BH₃⁷⁺ as an irregular cluster: a two-sided bound from Temple's inequality, with the next level bounded by Sturmians

An electron moves around these fixed nuclei, with positions (x, y, z) in bohr:
  1: charge 5 at (0, 0, 0)
  2: charge 1 at (0.39, −0.03, 0.12)
  3: charge 1 at (0.02, 0.32, 0.1)
  4: charge 1 at (−0.26, −0.05, 0.14)
E is the ground-state energy. In atomic units, without the constant repulsion between the nuclei, H = −∇²/2 + V, where V is the sum over the nuclei of −(charge)/(distance from the nucleus). Write Δ for ∇².
A variational calculation with many Gaussians gives E ≈ −20.690 (computed). It guides the search, but the proof does not rely on it. The task is to bound E from both sides, without a basis set. Proved bounds are rounded outwards at each step, and the window comes from the printed bounds.

Let E₁ be the next level. On these states (H − E)(H − E₁) ≥ 0, as no level lies between. For a trial state with mean ⟨H⟩ < E₁ and variance σ² = ⟨H²⟩ − ⟨H⟩², that gives
  ⟨H⟩ − σ²/(E₁ − ⟨H⟩) ≤ E ≤ ⟨H⟩ (Temple's inequality).
E₁ may be replaced by a proved lower bound that is still above ⟨H⟩, but not by a variational estimate, which is too high. So first bound E₁ from below.

Let T = (k² − ∇²)/2. By the Birman–Schwinger principle, H has as many levels below −k²/2 as −kT⁻¹V has eigenvalues above k. For one nucleus of charge Z, that operator's eigenvalues are Z/n, and its eigenfunctions are the Sturmians of shell n, which are hydrogen-like orbitals that all have the exponent k. Keep the shells n ≤ N on each nucleus, and raise its other eigenvalues to Z/(N + 1). In the inner product ⟨f|T|g⟩, that gives
  −kT⁻¹V ≤ C + F,
where the number C is the sum of Z/(N + 1) over the nuclei, and F is the sum of Z(1/n − 1/(N + 1)) times the projection on each shell that is kept. F has finite rank, so its eigenvalues are those of a small matrix of the Sturmians' overlaps. These are polynomials times exponentials, such as (1 + kR) exp(−kR) for two 1s Sturmians a distance R apart. If C plus F's second largest eigenvalue on these states is at most k, then E₁ ≥ −k²/2. Here are the smallest such k, rounded up, as shells are added:
  N | size of the matrix | C | k | F's two largest eigenvalues | −k²/2, rounded down
  1 | 4 | 4.000 | 4.41 | 3.019, 0.405 | −9.8
  2 | 20 | 2.667 | 4.07 | 4.331, 1.398 | −8.3
One more step, not shown, raises the bound by less than 5% of its distance from the computed E, so it is not kept. At k = 4.07, the condition was verified in interval arithmetic, which proves E₁ ≥ −8.3.

Terms that are alike share a coefficient, and are written as sums:
  Σ is over all the nuclei
  Σ_A is over nucleus 1
  Σ_B is over nucleus 2
  Σ_C is over nucleus 3
  Σ_D is over nucleus 4
  Σ_K is over the pair (1, 4), 0.30 apart
  Σ_L is over the pair (1, 3), 0.34 apart
  Σ_M is over the pair (1, 2), 0.41 apart
  Σ_N is over the pair (3, 4), 0.47 apart
  Σ_O is over the pair (2, 3), 0.51 apart
  Σ_T is over the triple (1, 3, 4)
Inside a sum, a, b and d are the electron's distances from the first, second and third nucleus. So |∇a| = 1 and Δa = 2/a, and c = ∇a·∇b is the cosine of the angle between the directions to the two nuclei. Also r² = x² + y² + z².

Now take ψ = P, with P a combination of Slater-like functions, so that Hψ = VP − ΔP/2. The variance is the mean square of Hψ/ψ − ⟨H⟩, the deviation of the local energy. The tables of regions show where that is large, but do not steer the search. Each round scans a fixed list of functions, with exponents and constants sized from the variational calculation, skipping any that are nearly combinations of those in use. Of the candidates that do not raise ⟨H⟩ too far, it keeps the one that gives the least σ². The others shown are sampled afterwards, favouring a low σ² or ⟨H⟩ but leaving out near-ties with the one kept. These rounds are only computed, and the last state is then treated rigorously.

Using the computed E, draw an exponent at random near 0.9√(−2E), and round it. Start with equal orbitals on all the nuclei, P = Σ(exp(−6.1a)).
Then ⟨H⟩ ≈ −16.7 and σ² ≈ 350. Temple's correction is about 350/8.4 ≈ 42.

Round 1. The variance comes from these regions:
  region | probability | share of σ² | mean deviation there
  within 0.1 of nucleus 1 | 3% | 4% | −21
  within 0.1 of nucleus 2 | 2% | 29% | 50
  within 0.1 of nucleus 3 | 2% | 26% | 41
  within 0.1 of nucleus 4 | 3% | 25% | 40
  in between | 86% | 16% | −3
  over 0.5 from every nucleus | 4% | under 0.5% | −3.4
Some of the candidates have these Laplacians:
  f = Σ_N(exp(−3.05a − 6.1b)), Δf = Σ_N((−6.1/a − 12.2/b + 9.3025(5 + 4c)) exp(−3.05a − 6.1b)).
  f = Σ_N((a + b) exp(−3.05a − 3.05b)), Δf = Σ_N((2/a − 6.1(a + b)/a + 2/b − 6.1(a + b)/b − 12.2(1 + c) + 18.605(1 + c)(a + b)) exp(−3.05a − 3.05b)).
  f = Σ_L(exp(−6.1a)/(1 + b)), Δf = Σ_L((−12.2/(a(1 + b)) + 37.21/(1 + b) − 2/(b(1 + b)²) + 12.2c/(1 + b)² + 2/(1 + b)³) exp(−6.1a)).
  f = Σ_C(exp(−20a)), Δf = Σ_C((400 − 40/a) exp(−20a)).
  f = Σ_N(ab exp(−10a − 10b)), Δf = Σ_N((2a/b + 2b/a − 20a(2 + c) − 20b(2 + c) + 2c + 200ab(1 + c)) exp(−10a − 10b)).
  f = x exp(−6.1√(0.05 + r²))/(0.05 + r²), Δf = (−30.5x/((0.05 + r²)√(0.05 + r²)) − 10x/(0.05 + r²)² + 37.21r²x/(0.05 + r²)² + 30.5r²x/((0.05 + r²)²√(0.05 + r²)) + 8r²x/(0.05 + r²)³) exp(−6.1√(0.05 + r²)).
With the coefficients that minimize σ² for each of the 90 candidates, the results include:
  function | its coefficient | ⟨H⟩ | σ²
  Σ_N(exp(−3.05a − 6.1b)) | −1.6 | −16.64 | 336
  Σ_N((a + b) exp(−3.05a − 3.05b)) | 56 | −15.97 | 92.0
  Σ_L(exp(−6.1a)/(1 + b)) | 16 | −20.37 | 38.4
  Σ_C(exp(−20a)) | −0.35 | −16.96 | 283
  Σ_N(ab exp(−10a − 10b)) | 1100 | −16.71 | 228
  x exp(−6.1√(0.05 + r²))/(0.05 + r²) | no gain (meaning under about 1%)
Keep Σ_L(exp(−6.1a)/(1 + b)). Rounded, P = Σ(exp(−6.1a)) + 20 Σ_L(exp(−6.1a)/(1 + b)).
Then ⟨H⟩ ≈ −20.3 and σ² ≈ 39. Temple's correction is about 39/12 ≈ 3.3.

Round 2. The variance comes from these regions:
  region | probability | share of σ² | mean deviation there
  within 0.1 of nucleus 1 | 12% | 69% | 10
  within 0.1 of nucleus 2 | under 0.5% | 4% | 11
  within 0.1 of nucleus 3 | 1% | 8% | 11
  within 0.1 of nucleus 4 | 1% | 1% | within ±0.5
  in between | 84% | 18% | −1.5
  over 0.5 from every nucleus | 2% | under 0.5% | −2.6
Some of the candidates have these Laplacians:
  f = x exp(−6.1√(0.2 + r²))/(0.2 + r²), Δf = (−30.5x/((0.2 + r²)√(0.2 + r²)) − 10x/(0.2 + r²)² + 37.21r²x/(0.2 + r²)² + 30.5r²x/((0.2 + r²)²√(0.2 + r²)) + 8r²x/(0.2 + r²)³) exp(−6.1√(0.2 + r²)).
  f = Σ_M((b − a) exp(−6.1b)), Δf = Σ_M((−2/a + 2/b − 12.2(b − a)/b + 12.2(c − 1) + 37.21(b − a)) exp(−6.1b)).
  f = Σ_A(a² exp(−10a)), Δf = Σ_A((6 − 60a + 100a²) exp(−10a)).
  f = Σ_K(ab exp(−5a − 5b)), Δf = Σ_K((2a/b + 2b/a − 10a(2 + c) − 10b(2 + c) + 2c + 50ab(1 + c)) exp(−5a − 5b)).
  f = exp(−10√(0.2 + r²)), Δf = (100r²/(0.2 + r²) + 10r²/((0.2 + r²)√(0.2 + r²)) − 30/√(0.2 + r²)) exp(−10√(0.2 + r²)).
With the coefficients that minimize σ² for each of the 89 candidates, the results include:
  function | its coefficient | ⟨H⟩ | σ²
  x exp(−6.1√(0.2 + r²))/(0.2 + r²) | no gain
  Σ_T((a + b + d) exp(−2.1a − 2.1b − 2.1d)) | 35 | −20.42 | 6.94
  Σ_M((b − a) exp(−6.1b)) | 1.6 | −20.42 | 33.5
  Σ_A(a² exp(−10a)) | 270 | −20.61 | 10.7
  Σ_K(ab exp(−5a − 5b)) | 130 | −20.57 | 13.2
  exp(−10√(0.2 + r²)) | 350 | −20.55 | 4.88
Keep exp(−10√(0.2 + r²)). Rounded, P = Σ(exp(−6.1a)) + 25 Σ_L(exp(−6.1a)/(1 + b)) + 350 exp(−10√(0.2 + r²)).
Then ⟨H⟩ ≈ −20.55 and σ² ≈ 4.9. Temple's correction is about 4.9/12 ≈ 0.41.

Round 3. The variance comes from these regions:
  region | probability | share of σ² | mean deviation there
  within 0.1 of nucleus 1 | 10% | 8% | within ±0.05
  within 0.1 of nucleus 2 | under 0.5% | 5% | 3
  within 0.1 of nucleus 3 | 1% | 11% | 5
  within 0.1 of nucleus 4 | 1% | 2% | −2.8
  in between | 86% | 67% | within ±0.05
  over 0.5 from every nucleus | 2% | 7% | −4.3
Some of the candidates have these Laplacians:
  f = y² exp(−10√(0.05 + r²)), Δf = (2 + 100r²y²/(0.05 + r²) + 10r²y²/((0.05 + r²)√(0.05 + r²)) − 70y²/√(0.05 + r²)) exp(−10√(0.05 + r²)).
  f = Σ_D(exp(−10a)), Δf = Σ_D((100 − 20/a) exp(−10a)).
  f = Σ_M((a − b)² exp(−3.05a − 3.05b)), Δf = Σ_M((4(a − b)/a − 6.1(a − b)²/a − 4(a − b)/b − 6.1(a − b)²/b + 4(1 − c) + 18.605(1 + c)(a − b)²) exp(−3.05a − 3.05b)).
  f = Σ_K(exp(−3.05a − 3.05b)), Δf = Σ_K((−6.1/a − 6.1/b + 18.605(1 + c)) exp(−3.05a − 3.05b)).
  f = Σ_L(ab exp(−3.05a − 3.05b)), Δf = Σ_L((2a/b + 2b/a − 6.1a(2 + c) − 6.1b(2 + c) + 2c + 18.605ab(1 + c)) exp(−3.05a − 3.05b)).
With the coefficients that minimize σ² for each of the 88 candidates, the results include:
  function | its coefficient | ⟨H⟩ | σ²
  y² exp(−10√(0.05 + r²)) | no gain
  Σ_D(exp(−10a)) | no gain
  Σ_N((a + b) exp(−3.05a − 3.05b)) | 14 | −20.62 | 2.82
  Σ_M((a − b)² exp(−3.05a − 3.05b)) | −5.3 | −20.55 | 4.73
  Σ_K(exp(−3.05a − 3.05b)) | 5.7 | −20.57 | 3.60
  Σ_L(ab exp(−3.05a − 3.05b)) | 28 | −20.64 | 2.48
Keep Σ_L(ab exp(−3.05a − 3.05b)). Rounded, P = Σ(exp(−6.1a)) + 24 Σ_L(exp(−6.1a)/(1 + b)) + 270 exp(−10√(0.2 + r²)) + 30 Σ_L(ab exp(−3.05a − 3.05b)).
Then ⟨H⟩ ≈ −20.64 and σ² ≈ 2.5. Temple's correction is about 2.5/12 ≈ 0.21.

Round 4. The variance comes from these regions:
  region | probability | share of σ² | mean deviation there
  within 0.1 of nucleus 1 | 9% | 17% | −0.9
  within 0.1 of nucleus 2 | under 0.5% | 9% | 3
  within 0.1 of nucleus 3 | 1% | 1% | 0.1
  within 0.1 of nucleus 4 | 1% | 4% | −2.6
  in between | 86% | 60% | within ±0.05
  over 0.5 from every nucleus | 3% | 9% | 1.4
Some of the candidates have these Laplacians:
  f = Σ_N(b exp(−6.1a)), Δf = Σ_N((2/b − 12.2b/a + 37.21b − 12.2c) exp(−6.1a)).
  f = Σ_N(ab exp(−5a − 5b)), Δf = Σ_N((2a/b + 2b/a − 10a(2 + c) − 10b(2 + c) + 2c + 50ab(1 + c)) exp(−5a − 5b)).
  f = Σ_L(exp(−6.1a − 3.05b)), Δf = Σ_L((−12.2/a − 6.1/b + 9.3025(5 + 4c)) exp(−6.1a − 3.05b)).
  f = Σ_N(exp(−10a − 10b)), Δf = Σ_N((−20/a − 20/b + 200 + 200c) exp(−10a − 10b)).
  f = Σ_L(exp(−1.22a − 4.88b)), Δf = Σ_L((−2.44/a − 9.76/b + 1.4884(17 + 8c)) exp(−1.22a − 4.88b)).
With the coefficients that minimize σ² for each of the 87 candidates, the results include:
  function | its coefficient | ⟨H⟩ | σ²
  Σ_N(b exp(−6.1a)) | no gain
  Σ_K(exp(−3.05a − 3.05b)) | 3.4 | −20.655 | 1.91
  Σ_N(ab exp(−5a − 5b)) | 17 | −20.641 | 2.46
  Σ_L(exp(−6.1a − 3.05b)) | −7.4 | −20.659 | 1.51
  Σ_N(exp(−10a − 10b)) | no gain
  Σ_L(exp(−1.22a − 4.88b)) | no gain
Keep Σ_L(exp(−6.1a − 3.05b)). Rounded, P = Σ(exp(−6.1a)) + 26 Σ_L(exp(−6.1a)/(1 + b)) + 250 exp(−10√(0.2 + r²)) + 20 Σ_L(ab exp(−3.05a − 3.05b)) − 7 Σ_L(exp(−6.1a − 3.05b)).
Then ⟨H⟩ ≈ −20.66 and σ² ≈ 1.5. Temple's correction is about 1.5/12 ≈ 0.13.

Round 5. The variance comes from these regions:
  region | probability | share of σ² | mean deviation there
  within 0.1 of nucleus 1 | 9% | 7% | −0.3
  within 0.1 of nucleus 2 | under 0.5% | 20% | 4
  within 0.1 of nucleus 3 | 1% | 5% | −2.7
  within 0.1 of nucleus 4 | 1% | 5% | −1.8
  in between | 86% | 56% | within ±0.05
  over 0.5 from every nucleus | 3% | 7% | 0.5
Some of the candidates have these Laplacians:
  f = Σ_M(exp(−1.22a − 4.88b)), Δf = Σ_M((−2.44/a − 9.76/b + 1.4884(17 + 8c)) exp(−1.22a − 4.88b)).
  f = z exp(−10√(0.05 + r²)), Δf = (100r²z/(0.05 + r²) + 10r²z/((0.05 + r²)√(0.05 + r²)) − 50z/√(0.05 + r²)) exp(−10√(0.05 + r²)).
  f = Σ_O((a² − b²) exp(−10a)), Δf = Σ_O((−60a + 20b²/a + 100a² − 100b² + 40bc) exp(−10a)).
  f = Σ_L(ab exp(−5a − 5b)), Δf = Σ_L((2a/b + 2b/a − 10a(2 + c) − 10b(2 + c) + 2c + 50ab(1 + c)) exp(−5a − 5b)).
  f = Σ_N((a + b)² exp(−3.05a − 3.05b)), Δf = Σ_N((4(a + b)/a − 6.1(a + b)²/a + 4(a + b)/b − 6.1(a + b)²/b + 4(1 + c) − 24.4(1 + c)(a + b) + 18.605(1 + c)(a + b)²) exp(−3.05a − 3.05b)).
  f = Σ_L(a² exp(−6.1b)), Δf = Σ_L((6 − 12.2a²/b + 37.21a² − 24.4ac) exp(−6.1b)).
With the coefficients that minimize σ² for each of the 86 candidates, the results include:
  function | its coefficient | ⟨H⟩ | σ²
  Σ_M(exp(−1.22a − 4.88b)) | −0.61 | −20.659 | 1.34
  z exp(−10√(0.05 + r²)) | 29 | −20.674 | 1.13
  Σ_O((a² − b²) exp(−10a)) | 1.4 | −20.665 | 1.05
  Σ_T(exp(−2.1a − 2.1b − 2.1d)) | 7.5 | −20.666 | 0.847
  Σ_L(ab exp(−5a − 5b)) | no gain
  Σ_N((a + b)² exp(−3.05a − 3.05b)) | no gain
  Σ_L(a² exp(−6.1b)) | no gain
Keep Σ_T(exp(−2.1a − 2.1b − 2.1d)). Rounded, P = Σ(exp(−6.1a)) + 38 Σ_L(exp(−6.1a)/(1 + b)) + 260 exp(−10√(0.2 + r²)) + 20 Σ_L(ab exp(−3.05a − 3.05b)) − 15 Σ_L(exp(−6.1a − 3.05b)) + 7.5 Σ_T(exp(−2.1a − 2.1b − 2.1d)).
Then ⟨H⟩ ≈ −20.666 and σ² ≈ 0.86. Temple's correction is about 0.86/12 ≈ 0.072.

Round 6. The variance comes from these regions:
  region | probability | share of σ² | mean deviation there
  within 0.1 of nucleus 1 | 9% | 6% | −0.4
  within 0.1 of nucleus 2 | under 0.5% | 8% | 0.2
  within 0.1 of nucleus 3 | 1% | 8% | −2.2
  within 0.1 of nucleus 4 | 1% | 4% | 0.5
  in between | 86% | 67% | 0.1
  over 0.5 from every nucleus | 3% | 7% | 0.1
Some of the candidates have these Laplacians:
  f = Σ_C(exp(−6.1a)/(1 + a)), Δf = Σ_C((−12.2/(a(1 + a)) + 37.21/(1 + a) − 2/(a(1 + a)²) + 12.2/(1 + a)² + 2/(1 + a)³) exp(−6.1a)).
  f = Σ_M(ab exp(−5a − 5b)), Δf = Σ_M((2a/b + 2b/a − 10a(2 + c) − 10b(2 + c) + 2c + 50ab(1 + c)) exp(−5a − 5b)).
  f = Σ_O(exp(−3.05a − 3.05b)/(a + b)), Δf = Σ_O((−6.1/(a(a + b)) − 6.1/(b(a + b)) + 18.605(1 + c)/(a + b) − 2/(a(a + b)²) − 2/(b(a + b)²) + 12.2(1 + c)/(a + b)² + 4(1 + c)/(a + b)³) exp(−3.05a − 3.05b)).
  f = Σ_B(a exp(−20a)), Δf = Σ_B((2/a − 80 + 400a) exp(−20a)).
With the coefficients that minimize σ² for each of the 85 candidates, the results include:
  function | its coefficient | ⟨H⟩ | σ²
  Σ_N(ab exp(−5a − 5b)) | no gain
  Σ_C(exp(−6.1a)/(1 + a)) | 0.43 | −20.665 | 0.770
  Σ_M(ab exp(−5a − 5b)) | 53 | −20.677 | 0.615
  Σ_O(exp(−3.05a − 3.05b)/(a + b)) | 1.3 | −20.669 | 0.698
  Σ_B(a exp(−20a)) | 2.0 | −20.667 | 0.823
Keep Σ_M(ab exp(−5a − 5b)). Rounded, P = Σ(exp(−6.1a)) + 33 Σ_L(exp(−6.1a)/(1 + b)) + 200 exp(−10√(0.2 + r²)) + 13 Σ_L(ab exp(−3.05a − 3.05b)) − 13 Σ_L(exp(−6.1a − 3.05b)) + 5.5 Σ_T(exp(−2.1a − 2.1b − 2.1d)) + 50 Σ_M(ab exp(−5a − 5b)).
Then ⟨H⟩ ≈ −20.677 and σ² ≈ 0.62. Temple's correction is about 0.62/12 ≈ 0.052.

Round 7. The variance comes from these regions:
  region | probability | share of σ² | mean deviation there
  within 0.1 of nucleus 1 | 9% | 9% | −0.4
  within 0.1 of nucleus 2 | under 0.5% | 5% | −1.5
  within 0.1 of nucleus 3 | 1% | 4% | −1.2
  within 0.1 of nucleus 4 | 1% | 11% | 0.7
  in between | 86% | 64% | 0.1
  over 0.5 from every nucleus | 3% | 7% | −0.3
Some of the candidates have these Laplacians:
  f = Σ_O(b² exp(−6.1a)), Δf = Σ_O((6 − 12.2b²/a + 37.21b² − 24.4bc) exp(−6.1a)).
  f = Σ_M(exp(−6.1a)/(0.2 + b)), Δf = Σ_M((−12.2/(a(0.2 + b)) + 37.21/(0.2 + b) − 2/(b(0.2 + b)²) + 12.2c/(0.2 + b)² + 2/(0.2 + b)³) exp(−6.1a)).
  f = Σ_M(exp(−3.05a − 6.1b)), Δf = Σ_M((−6.1/a − 12.2/b + 9.3025(5 + 4c)) exp(−3.05a − 6.1b)).
With the coefficients that minimize σ² for each of the 84 candidates, the results include:
  function | its coefficient | ⟨H⟩ | σ²
  Σ_O(b² exp(−6.1a)) | no gain
  z exp(−10√(0.05 + r²)) | 21 | −20.682 | 0.477
  x exp(−6.1√(0.2 + r²))/(0.2 + r²) | 2.3 | −20.677 | 0.603
  Σ_M(exp(−1.22a − 4.88b)) | 0.81 | −20.678 | 0.554
  Σ_M(exp(−6.1a)/(0.2 + b)) | 1.4 | −20.679 | 0.455
  Σ_M(exp(−3.05a − 6.1b)) | 2.3 | −20.678 | 0.489
Keep Σ_M(exp(−6.1a)/(0.2 + b)). Rounded, P = Σ(exp(−6.1a)) + 37 Σ_L(exp(−6.1a)/(1 + b)) + 200 exp(−10√(0.2 + r²)) + 15 Σ_L(ab exp(−3.05a − 3.05b)) − 14 Σ_L(exp(−6.1a − 3.05b)) + 9 Σ_T(exp(−2.1a − 2.1b − 2.1d)) + 80 Σ_M(ab exp(−5a − 5b)) + 1.4 Σ_M(exp(−6.1a)/(0.2 + b)).
Then ⟨H⟩ ≈ −20.678 and σ² ≈ 0.47. Temple's correction is about 0.47/12 ≈ 0.039.
One more round still finds a gain, but only seven rounds were planned, so stop here.

For the last state kept, integration with interval arithmetic on boxes, with separate bounds at the nuclei and far away, gives −20.6821 ≤ ⟨H⟩ ≤ −20.6749 and σ² ≤ 0.471. Temple's correction is at most 0.471/12.3 ≤ 0.0383, which proves −20.7204 ≤ E ≤ −20.6749, a window of 0.046.